Gap of a frustration-free condensate with 4 modes

N bosons with annihilators a, b, c, d have the Hamiltonian H/N, where H = B₁†B₁ + 3B₂†B₂ + 2B₃†B₃ + 3B₄†B₄ + B₅†B₅ + 3B₆†B₆ + 3B₇†B₇ and
B₁ = 2ab − b²
B₂ = 2ac − ad
B₃ = 4ac − bd
B₄ = ad − bc
B₅ = 2ad − bd
B₆ = 2bc − bd
B₇ = 2cd − d²
Bound the least nonzero level Δ as N → ∞.

All bounds are rounded outwards (lower ones down, upper ones up). The percentage width comes from the printed bounds.

H is a sum of positive terms hᵢⱼ, one for each pair of particles. On monomials in the creation operators it acts by differentiation, and is an integer matrix. It conserves n(c) + n(d). Two particles: H = [[4,−4], [−2,2]] on ab,b²; H = [[44,−6,0,−8], [−6,10,−3,−2], [0,−3,15,−6], [−8,−2,−6,6]] on ac,ad,bc,bd; H = [[12,−12], [−6,6]] on cd,d²; and H = 0 on any other pair. So a pair term has norm at most 46.526.

Upper bounds. A condensate φ on which every B vanishes has zero energy. Move one boson to an eigenvector of the weighted sum of ∇B∇Bᵀ/|φ|². That state is an eigenstate of H/N up to an error of order 1/√N, so each nonzero eigenvalue x is at least Δ. A search for condensates with low x gave these examples. By amplitudes a:b:c:d,
1:0:0:0 has [[0,0,0,0], [0,4,0,0], [0,0,44,−6], [0,0,−6,10]], x(x − 4)(x² − 54x + 404) = 0, so Δ ≤ 4.
0:0:1:0 has [[44,0,0,0], [0,15,0,0], [0,0,0,0], [0,0,0,12]], x(x − 12)(x − 15)(x − 44) = 0, so Δ ≤ 12.
1:2:0:0 has [[16,−8,0,0], [−8,4,0,0], [0,0,104,−52], [0,0,−52,26]]/5, x²(x − 4)(x − 26) = 0, so Δ ≤ 4.
6:12:1:2 has [[636,−318,120,−60], [−318,159,−60,30], [120,−60,3792,−1896], [−60,30,−1896,948]]/185, x²(1369x² − 40959x + 149832) = 0, so Δ ≤ 4.267.
1:2:1:2 has [[76,−38,20,−10], [−38,19,−10,5], [20,−10,152,−76], [−10,5,−76,38]]/10, x²(4x² − 114x + 697) = 0, so Δ ≤ (57 − √461)/4 ≤ 8.883.
1:2:2:4 has [[256,−128,40,−20], [−128,64,−20,10], [40,−20,296,−148], [−20,10,−148,74]]/25, x²(25x² − 690x + 4636) = 0, so Δ ≤ (69 − 5√5)/5 ≤ 11.57.

Lower bounds. H² sums products of pair terms that coincide (≥ 0), share one particle (T) or are disjoint (R ≥ 0). If T + tR ≥ κH for n particles and some fixed t, averaging over the n-subsets of N particles gives T + tR(n − 3)/(N − 3) ≥ κH(N − 2)/(n − 2). For large N the left side is at most H², so Δ ≥ κ/(n − 2). For n = 3, κ is the least generalized eigenvalue away from the zero mode. On the classes of connected states on which H acts:
a²b,ab²,b³: H = [[8,−4,0], [−4,10,−12], [0,−4,6]], T = [[32,−48,48], [−48,104,−120], [16,−40,48]], κ² − 12κ + 16 = 0, κ = 6 − 2√5
a²c,a²d,abc,abd,b²c,b²d: H = [[88,−12,0,−8,0,0], [−12,20,−3,−2,0,0], [0,−6,63,−12,−4,−16], [−16,−4,−12,20,−6,−8], [0,0,−2,−3,32,−12], [0,0,−8,−4,−12,14]], T = [[3944,−648,66,−452,48,64], [−648,272,−162,18,24,64], [132,−324,1937,−480,−224,−312], [−904,36,−480,417,−42,−52], [48,24,−112,−21,642,−256], [64,64,−156,−26,−256,208]], κ = 2.892
ac²,acd,ad²,bc²,bcd,bd²: H = [[88,−6,0,0,−8,0], [−12,66,−24,−6,−2,−16], [0,−12,26,0,−3,−4], [0,−3,0,30,−6,0], [−16,−2,−6,−12,33,−24], [0,−8,−4,0,−12,18]], T = [[3872,−600,192,0,−568,288], [−1200,2465,−1300,−426,98,−424], [192,−650,592,108,−42,20], [0,−213,108,450,−252,192], [−1136,98,−84,−504,973,−712], [288,−212,20,192,−356,368]], κ = 8.172
c²d,cd²,d³: H = [[24,−12,0], [−12,30,−36], [0,−12,18]], T = [[288,−432,432], [−432,936,−1080], [144,−360,432]], κ² − 36κ + 144 = 0, κ = 18 − 6√5
So Δ ≥ 1.52.
For n = 4, t = 1, κ is the least generalized eigenvalue away from the zero mode. On the classes of connected states on which H acts:
a³b,a²b²,ab³,b⁴: H = [[12,−4,0,0], [−6,18,−12,0], [0,−8,18,−24], [0,0,−6,12]], T + R = [[96,−96,48,0], [−144,336,−360,288], [48,−240,456,−576], [0,48,−144,216]], (κ − 12)(κ² − 30κ + 96) = 0, κ = 15 − √129
the 8 states connected to a³c: κ = 7.369
the 9 states connected to a²c²: κ = 15.19
the 8 states connected to ac³: κ = 18.22
c³d,c²d²,cd³,d⁴: H = [[36,−12,0,0], [−18,54,−36,0], [0,−24,54,−72], [0,0,−18,36]], T + R = [[864,−864,432,0], [−1296,3024,−3240,2592], [432,−2160,4104,−5184], [0,432,−1296,1944]], (κ − 36)(κ² − 90κ + 864) = 0, κ = 45 − 3√129
So Δ ≥ 1.82.

Lower bounds on Δ as n grows. Knabe's version uses only the n-particle gap ε and the pair term's norm, and the other columns are κ/(n − 2):
n | largest matrix | gap ε of H ≥ | Knabe (ε − 46.526)/(n − 2) | t = 0 | t = 1 | t = 100 | seconds
3 | 6 | 7.527 | none | 1.52 | 1.52 | 1.52 | 0.04
4 | 9 | 9.642 | none | 1.52 | 1.82 | 2.63 | 0.06
5 | 12 | 12.31 | none | 1.52 | 2.10 | 3.31 | 0.08
7 | 20 | 19.14 | none | 1.52 | 2.62 | 3.84 | 0.09
10 | 36 | 31.84 | none | 1.52 | 3.23 | 3.980 | 0.1
15 | 72 | 53.36 | 0.525 | 1.52 | 3.64 | 3.9963 | 0.3
25 | 182 | 93.75 | 2.05 | 1.52 | 3.81 | 3.9981 | 2

So 3.9981 ≤ Δ ≤ 4, a width of 0.048% of the upper bound. A worst state (uncertified) at n = 25, t = 100 has mean composition 59:41:≈0:≈0%, against 20:80:0:0% for the nearest tied best condensate above.